Heat-bath dynamics of proper 4-colourings of a path

Each site of an infinite chain has one of the colours a, b, c, d. There may be no pair of equal neighbours. A configuration's weight has a factor 1/2 for each a. At rate 1 each site is redrawn given all the others. Bound the generator's gap Δ in equilibrium.

All bounds are rounded outwards (lower ones down, upper ones up). The percentage width comes from the printed bounds, as does the percentage after “at least”, which is rounded down.

Minus the generator is H = Σhᵢ, with projectors hᵢ = 1 − (conditional average over site i). In each context, with a dot for that site, the odds of a:b:c:d are
0:1:1:1 in a·a
0:0:1:1 in a·b b·a
0:1:0:1 in a·c c·a
0:1:1:0 in a·d d·a
1:0:2:2 in b·b
1:0:0:2 in b·c c·b
1:0:2:0 in b·d d·b
1:2:0:2 in c·c
1:2:0:0 in c·d d·c
1:2:2:0 in d·d
The moves connect all fillings of 2 or more sites, so only constants are invariant.

Path coupling gives Δ ≥ κ if a one-site difference between two copies always heals faster, by κ, than it spreads. The same update rule extends to forbidden configurations, so the copies may pass through those. The difference heals at rate 1, and spreads at the total variation by which it shifts a neighbour's law. When the site beyond is a, b, c, d, that is:
difference | either side | worst total
a/b | 1/3, 1/5, 1/2, 1/2 | 1
a/c | 1/3, 1/2, 1/5, 1/2 | 1
a/d | 1/3, 1/2, 1/2, 1/5 | 1
b/c | 1/2, 2/5, 2/5, 2/3 | 4/3
b/d | 1/2, 2/5, 2/3, 2/5 | 4/3
c/d | 1/2, 2/3, 2/5, 2/5 | 4/3
So κ = 1 − 4/3 = −1/3, which fails.

H² is H plus anticommutators, and only nearby ones can be negative. They obey {hᵢ,hⱼ} ≥ −c(hᵢ + hⱼ), with c the largest canonical correlation below 1 between the two sites, given the rest. The leading cases, one for each nonzero value:
context | joint weights | c²
a··a | [[0,0,0,0], [0,0,1,1], [0,1,0,1], [0,1,1,0]] | 1/4
a··b | [[0,0,0,0], [1,0,2,2], [1,0,0,2], [1,0,2,0]] | (45x − 1)(3x − 1) = 0, x = 1/3
b··b | [[0,0,1,1], [0,0,0,0], [1,0,0,2], [1,0,2,0]] | (9x − 1)(9x − 4) = 0, x = 4/9
b··c | [[0,1,0,1], [0,0,0,0], [1,2,0,2], [1,2,0,0]] | 225x² − 51x + 1 = 0, x = (17 + 3√21)/150
So c ≤ 2/3: H² ≥ (1 − 2c)H has coefficient −1/3 and fails.

The transfer matrix on a, b, c, d is [[0,2,2,2], [1,0,2,2], [1,2,0,2], [1,2,2,0]]/2. From (x + 1)²(2x² − 4x − 3) = 0 its top eigenvalue is (2 + √10)/2, with left vector (1, 1.721, 1.721, 1.721) and right (1, 0.8604, 0.8604, 0.8604). Unrounded, these give P(ab) = 0.0613, P(ac) = 0.0613, P(ad) = 0.0613, P(ba) = 0.0613, P(bc) = 0.105, P(bd) = 0.105, P(ca) = 0.0613, P(cb) = 0.105, P(cd) = 0.105, P(da) = 0.0613, P(db) = 0.105, P(dc) = 0.105, which add up to 1 before rounding.

Upper bounds. A test function Σₓe^(ikx)uₓ gives Δ ≤ f/S, its Dirichlet form over its variance, per site. Below, [w] is 1 where the string w occurs and 0 elsewhere. For u = [b] − [c] at k = π, f sums probability × rate × |change|² over one direction of each move that contributes: a(c→b)a 0.0138 × 1/3 × 4; a(c→b)d 0.0237 × 1/2 × 4; a(d→b)a 0.0138 × 1/3 × 1; a(d→b)c 0.0237 × 1/2 × 1; a(d→c)a 0.0138 × 1/3 × 1; a(d→c)b 0.0237 × 1/2 × 1; b(c→a)b 0.0408 × 1/5 × 1; b(c→a)d 0.0408 × 1/3 × 1; b(d→c)a 0.0237 × 1/2 × 1; b(d→c)b 0.0408 × 2/5 × 1; c(b→a)c 0.0408 × 1/5 × 1; c(b→a)d 0.0408 × 1/3 × 1; c(d→b)a 0.0237 × 1/2 × 1; c(d→b)c 0.0408 × 2/5 × 1; d(b→a)c 0.0408 × 1/3 × 1; d(b→a)d 0.0408 × 1/5 × 1; d(c→a)b 0.0408 × 1/3 × 1; d(c→a)d 0.0408 × 1/5 × 1; d(c→b)a 0.0237 × 1/2 × 4; d(c→b)d 0.0408 × 2/5 × 4. S is the Fourier sum of the covariances at all distances, and both come from unrounded values. The best few distinct bounds from each length of string, with k the best multiple of π/2 or π/3 for each u:
u | mean | covariance at distance 0, 1, … | k | S | f | Δ ≤
[a] | 0.184 | 0.150, −0.0338, 0.00760 | π | 0.2372 | 0.1307 | 0.552
[b] | 0.272 | 0.198, −0.0740, 0.0281 | π | 0.4372 | 0.1329 | 0.304
[a] − [b] | −0.0883 | 0.448, −0.130, 0.0407 | π | 0.832 | 0.351 | 0.422
[b] − [c] | 0 | 0.544, −0.211, 0.0817 | π | 1.23 | 0.355 | 0.289
[ab] | 0.0613 | 0.0575, −0.00375, 0.000845 | π | 0.0672 | 0.0765 | 1.14
[bc] | 0.105 | 0.0943, −0.0111, 0.00471 | π | 0.1323 | 0.09996 | 0.756
Optimizing u on 2, 3, 4, 5 sites (8, 24, 72, 216 parameters, 0.2 s) gives Δ ≤ 0.289, 0.2657, 0.2646, 0.2645 at k = π.

Lower bounds. Let εₘ be the least nonzero level of m consecutive terms with the worst fixed boundary. Terms more than 1 apart commute, so their products are ≥ 0, and ‖h‖ ≤ 1. Squaring the block and adding its translates, as Knabe did, then gives Δ ≥ (mεₘ − 1)/(m − 1). Gosset and Mozgunov's weights j(m + 1 − j) on the terms give (35/32)(ε₅ − 1/7) at m = 5. A semidefinite program also finds a γ for which H² − γH splits into positive m-term pieces and positive distant products, so Δ ≥ γ.
m | largest matrix | εₘ ≥ | that boundary | Knabe | Gosset–Mozgunov | unknowns in the program | γ | seconds
2 | 7 | 1/3 | b…b | none | none | 24 | fails (≈ −0.21) | 0.03
3 | 21 | 0.3382 | b…c | 0.0073 | 0.0530 | 312 | 0.214 | 0.2
4 | 61 | 0.3029 | b…b | 0.0705 | 0.1225 | 3120 | 0.2613 | 9
5 | 183 | 0.3083 | b…c | 0.135 | 0.180 | – | not run | 0.3

So 0.2613 ≤ Δ ≤ 0.2645, a width of 1.2% of the upper bound. The level ε₅ exceeds Δ by at least 16%.